CH₃ torsion in 2-methoxythiophene: the A–E splitting

The CH₃ group of 2-methoxythiophene (SMILES COc1cccs1), with the dihedral S–C–O–C near 175°, turns about its C–O bond. In cm⁻¹, on 2π-periodic functions,

H = −5.32 d²/dφ² + V, V = 1193(1 − cos 3φ)/2 − 185(1 − cos 6φ)/2.

V was fitted to MP2/def2-TZVP energies along a relaxed scan, and F = 5.32 comes from the reduced moment of inertia; the rounded numbers define H.

H mixes the waves exp(imφ) only within a class of m modulo 3. Let E_A and E_E be the lowest levels for m ≡ 0 and m ≡ 1, and bound δ = E_E − E_A. All claims are about this model, not about experiment.

Bounds, including derived ones, are rounded outwards (lower ones down, upper ones up). Widths, ratios and the difference of two Ritz values come from the printed numbers.

With c = cos 3φ, V = 411.5 − 596.5c + 185c² ≥ 0. The positive function exp(bc) has local energy Hψ/ψ = V + 47.88(bc − b²(1 − c²)). At b = 1.6 that is 288.9272 − 519.892c + 307.5728c², least at c = 0.845, so by Barta's inequality both levels are at least 69.2.

In plane waves the diagonal is 5.32m² + 504, and m is coupled to m ± 3 by −298.25 and to m ± 6 by 46.25. For E_E keep the 5 waves m = −5, −2, 1, 4, 7, whose diagonal entries are 637, 525.28, 509.32, 589.12, 764.68. The lowest eigenvector of this block is about (0.253, 0.569, 0.649, 0.414, 0.138), and gives E_E ≤ 85.8.

Since V ≥ 0 and E_E ≤ 85.8, on the omitted waves H − E_E is at least the diagonal matrix 5.32m² − 85.8, which is 254.68 at m = −8, 446.2 at m = 10, 557.92 at m = −11 and 813.28 at m = 13, and larger beyond. Eliminating them (a Schur complement) therefore takes at most Σₘ H_am H_mb/(5.32m² − 85.8) from the block, as a matrix in a and b. The corners lose 298.25²/254.68 + 46.25²/557.92 = 353.11 at m = −5 and 298.25²/446.2 + 46.25²/813.28 = 201.99 at m = 7; the off-diagonal entries beside them lose −54.2 and −30.9, and the diagonal loses 8.40 at m = −2 and 4.79 at m = 4. With 57.5 subtracted from its diagonal, the lowered block has the positive pivots 226.4, 196.2, 127.9, 66.85, 0.065. So E_E ≥ 57.5.

Keeping more waves of least |m| in each class gives:

waves | E_A | E_E | δ | width/final δ | time
1 | ≤ 504.0 | ≤ 509.4 | no bound | – | 1 ms
3 | [−874, 127] | [−40803, 131] | [−40930, 1005] | 2.0×10⁹ | 7 ms
5 | [72.5, 84.3] | [57.5, 85.8] | [−27, 14] | 1900000 | 20 ms
7 | [80.930, 81.009] | [80.81, 81.10] | [−0.20, 0.17] | 17000 | 30 ms
9 | [80.9699, 80.9723] | [80.9702, 80.9718] | [−0.0021, 0.0019] | 190 | 60 ms
11 | [80.97055, 80.97075] | [80.97054, 80.97088] | [−0.00021, 0.00033] | 25 | 60 ms
13 | [80.97060461, 80.97060509] | [80.9706254, 80.9706287] | [2.03×10⁻⁵, 2.41×10⁻⁵] | 0.18 | 80 ms
15 | [80.970604712, 80.970604739] | [80.970626185, 80.970626210] | [2.1446×10⁻⁵, 2.1498×10⁻⁵] | 0.0024 | 100 ms
17 | [80.97060471594, 80.97060471638] | [80.9706261886, 80.9706261900] | [2.14722×10⁻⁵, 2.14741×10⁻⁵] | 8.8×10⁻⁵ | 200 ms

With 1 wave the omitted floor, 47.88 at |m| = 3, is not above the rounded upper bound 504, so E_A has no Schur bound. Barta's bound misses E_A by 12, or 560000 times δ, and the Schur bound overtakes it with 5 waves. The two levels' brackets separate with 13 waves. The difference of two Ritz values is no bound: with 11 waves it is 0.00013. For 2-methoxythiophene the splitting is 643.72 to 643.78 kHz, 4.04×10⁻⁶ of the free rotor's value 5.32 cm⁻¹.

Changing one thing at a time:

change | waves | E_A | δ | lower end/2.14722×10⁻⁵
CD₃ (F = 2.72) | 23 | [56.822, 56.823] | [1.519×10⁻⁸, 1.520×10⁻⁸] | 0.000707
CT₃ (F = 1.86) | 27 | [46.539, 46.540] | [7.685×10⁻¹¹, 7.686×10⁻¹¹] | 3.58×10⁻⁶
cos 6φ term dropped | 19 | [116.42, 116.43] | [5.20235×10⁻⁶, 5.20238×10⁻⁶] | 0.242
coefficient 1193 lowered to 1000 | 17 | [67.506, 67.507] | [0.0001080, 0.0001081] | 5.03
coefficient 1193 raised to 1400 | 19 | [93.709, 93.710] | [4.319×10⁻⁶, 4.320×10⁻⁶] | 0.201

Without the term in cos 6φ H is Mathieu's operator with q = 1193/47.88 ≈ 24.9165. The deep-well formula 287.28·√(2/π)·q^(3/4)·exp(−4√q) gives 5.448×10⁻⁶, which is 1.05 times the certified 5.20235×10⁻⁶.

Gaps and ratios use the printed bounds unless stated. Intermediate decimals and uncertified values are each rounded from full precision. The final splitting is the row with 17 waves.